Stretching zero-point energy of 1,1,1-trichloroethane

Consider the 7 bonds of 1,1,1-trichloroethane (SMILES CC(Cl)(Cl)Cl), leaving out all other motion: 1, 2 and 3 are C–Cl (1.801 Å, a = 1.73 Å⁻¹); 4 is C–C (1.517 Å, a = 1.77 Å⁻¹); 5, 6 and 7 are C–H (1.099 Å, a = 1.92 Å⁻¹). With Δrᵢ a bond's extension and aᵢ its Morse parameter, let xᵢ = aᵢΔrᵢ ∈ ℝ, pᵢ = −i∂/∂xᵢ and yᵢ = 1 − exp(−xᵢ). Wilson's kinetic matrix and B3LYP/def2-SVP force constants, rounded and without couplings under 0.4%, give symmetric matrices g and f. In cm⁻¹, H = p·gp + y·fy, with

p·gp = 5.647(p₁² + p₂² + p₃²) + 8.802p₄² + 66.84(p₅² + p₆² + p₇²) − 2.728(p₁p₂ + p₁p₃ + p₂p₃) − 2.944(p₁p₄ + p₂p₄ + p₃p₄) − 3.188(p₄p₅ + p₄p₆ + p₄p₇) − 3.447(p₅p₆ + p₅p₇ + p₆p₇),
y·fy = 24280(y₁² + y₂² + y₃²) + 36240y₄² + 36850(y₅² + y₆² + y₇²) + 7436(y₁y₂ + y₁y₃ + y₂y₃) + 4334(y₁y₄ + y₂y₄ + y₃y₄) + 576.7(y₄y₅ + y₄y₆ + y₄y₇).

Bound its lowest eigenvalue E. All claims are about this model, not about experiment.

Bounds, including any figure marked "at least", are rounded outwards (lower ones down, upper ones up); within lower bounds, ε and d·η/2 are rounded up, and the bonds' energies down. The percentages below come from the printed numbers.

Uncoupled, each bond would be a Morse oscillator with energy √(gᵢᵢfᵢᵢ) − gᵢᵢ/4, in all 3·368.871 + 562.587 + 3·1552.702 = 6327.306. Since |2gᵢⱼpᵢpⱼ| ≤ ε(gᵢᵢpᵢ² + gⱼⱼpⱼ²) for ε = |gᵢⱼ|/√(gᵢᵢgⱼⱼ), and likewise for f, paying for the cross terms leaves the shares (0.307, 0.307, 0.307, 0.175, 0.882, 0.882, 0.882) of the gᵢᵢ and (0.618, 0.618, 0.618, 0.754, 0.992, 0.992, 0.992) of the fᵢᵢ. So E ≥ 3·160.85 + 204.77 + 3·1453.26 = 5047.1, and with one quantum in bond 1 the next level is at least 5366.2.

Completing a square with any vector field F(x) gives p·gp ≥ div F − F·g⁻¹F. Take F = N(y − η) for a matrix N with diagonal d, so that div F = Σdᵢ(1 − yᵢ), and put η = f⁻¹d/2. What remains is a quadratic form, and

E ≥ tr N − d·η/2 whenever f − Nᵀg⁻¹N ⪰ 0.

For N = diag(225.2, 225.2, 225.2, 315.6, 1484.3, 1484.3, 1484.3) that matrix has the pivots 11700, 11400, 11100, 16700, 3150, 2360, 10.8, and E ≥ 5444.1 − 46.43. The choice N = √(gf) makes the matrix vanish. Its trace is half the sum of the harmonic frequencies 515.8, 759.4, 759.4, 1133.6, 3058.1, 3179.0, 3179.0, which before their rounding is at least 6292.13. It has d = (345.76, 345.76, 345.76, 548.38, 1568.82, 1568.82, 1568.82) and η = (0.00503, 0.00503, 0.00503, 0.00616, 0.0212, 0.0212, 0.0212), whose unrounded values give d·η/2 ≤ 54.28.

From above, take the product of exp(−bᵢ(1 − mᵢ)xᵢ + bᵢyᵢ), with b = (65.57, 65.57, 65.57, 64.17, 23.48, 23.48, 23.48) and means ⟨y⟩ = m = (0.00541, 0.00541, 0.00541, 0.00632, 0.0212, 0.0212, 0.0212). Its energy is 3137.23 (kinetic) + 3137.25 (variances) + 54.59 (m·fm). Ritz's method multiplies it by polynomials in y. Each distance below is to the best opposite bound, 6237.85 or 6238.22, relative to the anharmonic correction 54.28.

method | bound | distance | time
N diagonal | ≥ 5397.67 | 1550% | 40 ms
N on bonds that meet (31 entries) | ≥ 6236.5 | 3.2% | 40 ms
N full (49 entries) | ≥ 6237.85 | 0.68% | 30 ms
degree 0 (1 function) | ≤ 6329.1 | 168% | 40 ms
degree 2 (36 functions) | ≤ 6250.6 | 23% | 50 ms
degree 4 (330 functions) | ≤ 6240.1 | 4.1% | 70 ms
degree 6 (1716 functions) | ≤ 6238.49 | 1.2% | 100 ms
degree 8 (6435 functions) | ≤ 6238.22 | 0.68% | 400 ms

Temple's inequality cannot start, since 5366.2 is 872 below the trial energy. So 6237.85 ≤ E ≤ 6238.22 for 1,1,1-trichloroethane, and the uncoupled value is too high by at least 89.

Forcing some entries of N to zero, and maximizing its trace again, shows what the 5 kinds of pair with the largest |NᵢⱼNⱼᵢ| are worth; the loss is the fall in the lower bound. Couplings are relative to the geometric mean of the diagonal, and the correlation of the y's is the Ritz state's.

pairs | bonds | in g | in f | correlation | loss
(1,4) (2,4) (3,4) | C–Cl, C–C | −0.209 | 0.073 | −0.137 | 180
(1,2) (1,3) (2,3) | C–Cl, C–Cl | −0.242 | 0.153 | −0.200 | 180
(4,5) (4,6) (4,7) | C–C, C–H | −0.066 | 0.008 | −0.033 | 72
(5,6) (5,7) (6,7) | C–H, C–H | −0.026 | 0 | −0.013 | 120
(1,5) (1,6) (2,6) (2,7) (3,5) (3,7) | C–Cl, C–H | 0 | 0 | −0.001 | 0.60

For other masses, recalculate the full N, and the Ritz value at degree 8 with b and m adapted to the new g. A deuteron on bond 5 makes g₅₅ = 36.03 and 5827.23 ≤ E ≤ 5827.60.

Gaps and ratios use the printed bounds unless stated. Intermediate decimals and uncertified values are each rounded from full precision. The final lower bound is that of the full N, kept to eight decimals.